A particle in a floor plan of nine rectangles

· · A · ·
B C D E F
G H · · ·
I · · · ·

The columns are 4, 3, 1, 1 and 2 wide, and the rows, from the top, 1, 1, 1 and 2 high. Bound the lowest eigenvalue λ of the continuum −∇² in the lettered region, with ψ = 0 on its walls. Then bound the probabilities of some well-occupied rectangles.

Bounds, including those on probabilities, are rounded outwards (lower ones down, upper ones up). Gaps and the probabilities' ranges come from the printed bounds.

Enlarging the region lowers λ, so the enclosing 11×5 box gives λ ≥ π²(1/121 + 1/25) ≥ 0.4763. Rounding it into a disc of the same area 27 also lowers it (Faber–Krahn), so λ ≥ 2.4048²π/27 ≥ 0.6728. Along a wall-to-wall chord of length ℓ, the kinetic energy is at least π²/ℓ² per unit probability. Summed over the axis-parallel chords through a point, 1/ℓ² is 1/121 + 1/16 = 137/1936 in B; 1/49 + 1/16 = 65/784 in G; 1/16 + 1/16 = 1/8 in I; 1/121 + 1/4 = 125/484 in C and D; 1/49 + 1/4 = 53/196 in H; 1/121 + 1 = 122/121 in E and F; and no less in A. So λ ≥ 137π²/1936 ≥ 0.6984.

The inscribed 4×4 rectangle BGI gives λ ≤ π²/8 ≤ 1.234. A better trial state mixes the normalized ground states of two rectangles, each extended by zero: u₁ on BGI (4×4, level 1.234) and u₂ on BCGH (7×2, level 2.669). Where they overlap, (∫uᵢuⱼ, ∫∇uᵢ·∇uⱼ) is (0.418, 0.343) for u₁u₂. These are rounded to the safe side, and ψ = 10u₁ + u₂ has ∫ψ² ≥ 109.36 and ∫|∇ψ|² ≤ 132.929, so λ ≤ 1.216.

Hersch's method gives each shared edge its own number p, and adds p∫ψ² over that edge to the energy on one side and −p∫ψ² on the other, which changes nothing in total. Each rectangle then separates into intervals with these Robin coefficients at their ends (∞ at walls), and λ is at least the lowest rectangle's level. The table gives each interval's two coefficients and its ground state, with rounded constants and coordinates measured within the rectangle, and adds up the exact levels, each rounded down.

rectangle | x ends: ground state | y ends: ground state | level ≥
A | (∞, ∞): sin(πx) | (−2.97, ∞): sinh(2.95(1−y)) | 9.869 − 8.726 = 1.143
B | (∞, 0.8): sin(0.620x) | (−0.73, ∞): sin(0.876(1−y)) | 0.384 + 0.767 = 1.151
C | (−0.8, 2.21): sinh(0.794(3−x) + 0.38) | (−0.32, ∞): sin(1.34(1−y)) | −0.630 + 1.783 = 1.153
D | (−2.21, 2.95): sinh(2.20(1−x) + 0.96) | (∞, 2.97): sin(2.45y) | −4.850 + 6.010 = 1.160
E | (−2.95, 2.95): exp(−2.95x) | (∞, ∞): sin(πy) | −8.703 + 9.869 = 1.166
F | (−2.95, ∞): sinh(2.95(2−x)) | (∞, ∞): sin(πy) | −8.703 + 9.869 = 1.166
G | (∞, 1.39): sin(0.673x) | (0.09, 0.73): cos(0.830y − 0.11) | 0.452 + 0.688 = 1.140
H | (−1.39, ∞): sinh(1.39(3−x)) | (∞, 0.32): sin(1.75y) | −1.931 + 3.067 = 1.136
I | (∞, ∞): sin(πx/4) | (∞, −0.09): sin(0.724y) | 0.616 + 0.523 = 1.139

Hence λ ≥ 1.136, set by H. Subdividing tightens this. Each row below uses the optimal p on its grid for the lower bound, and Rayleigh–Ritz with piecewise biquadratic functions for the upper one. Graded parts grow as 1:3:5:… from both ends.

parts per side | numbers p | functions | lower | upper | gap/upper | time
1 | 9 | 19 | 1.141 | 1.195 | 4.5% | 7 ms
2 equal | 54 | 109 | 1.153 | 1.183 | 2.5% | 20 ms
4 equal | 252 | 505 | 1.163 | 1.178 | 1.3% | 40 ms
8 equal | 1080 | 2161 | 1.1694 | 1.1757 | 0.54% | 0.1 s
8 graded | 1080 | 2161 | 1.1722 | 1.1751 | 0.25% | 0.1 s
16 graded | 4464 | 8929 | 1.17405 | 1.17485 | 0.068% | 0.6 s

The certificate's 1.136 closes 92% of the gap between the chords' 0.6984 and the upper bound 1.17485.

Add a potential ±v where the ground state has probability P. As a trial state it gives λ(±v) ≤ λ ± vP, so with λ ≤ 1.17485, Hersch's lower bounds on λ(+v) and λ(−v) confine P.

place | v | λ(+v) ≥ | λ(−v) ≥ | proved range of P | best trial state
I | 0.1 | 1.21862 | 1.12634 | 43.7% to 48.6% | 46.2%
G | 0.2 | 1.25623 | 1.08657 | 40.6% to 44.2% | 42.4%
B | 0.2 | 1.19339 | 1.15197 | 9.2% to 11.5% | 10.3%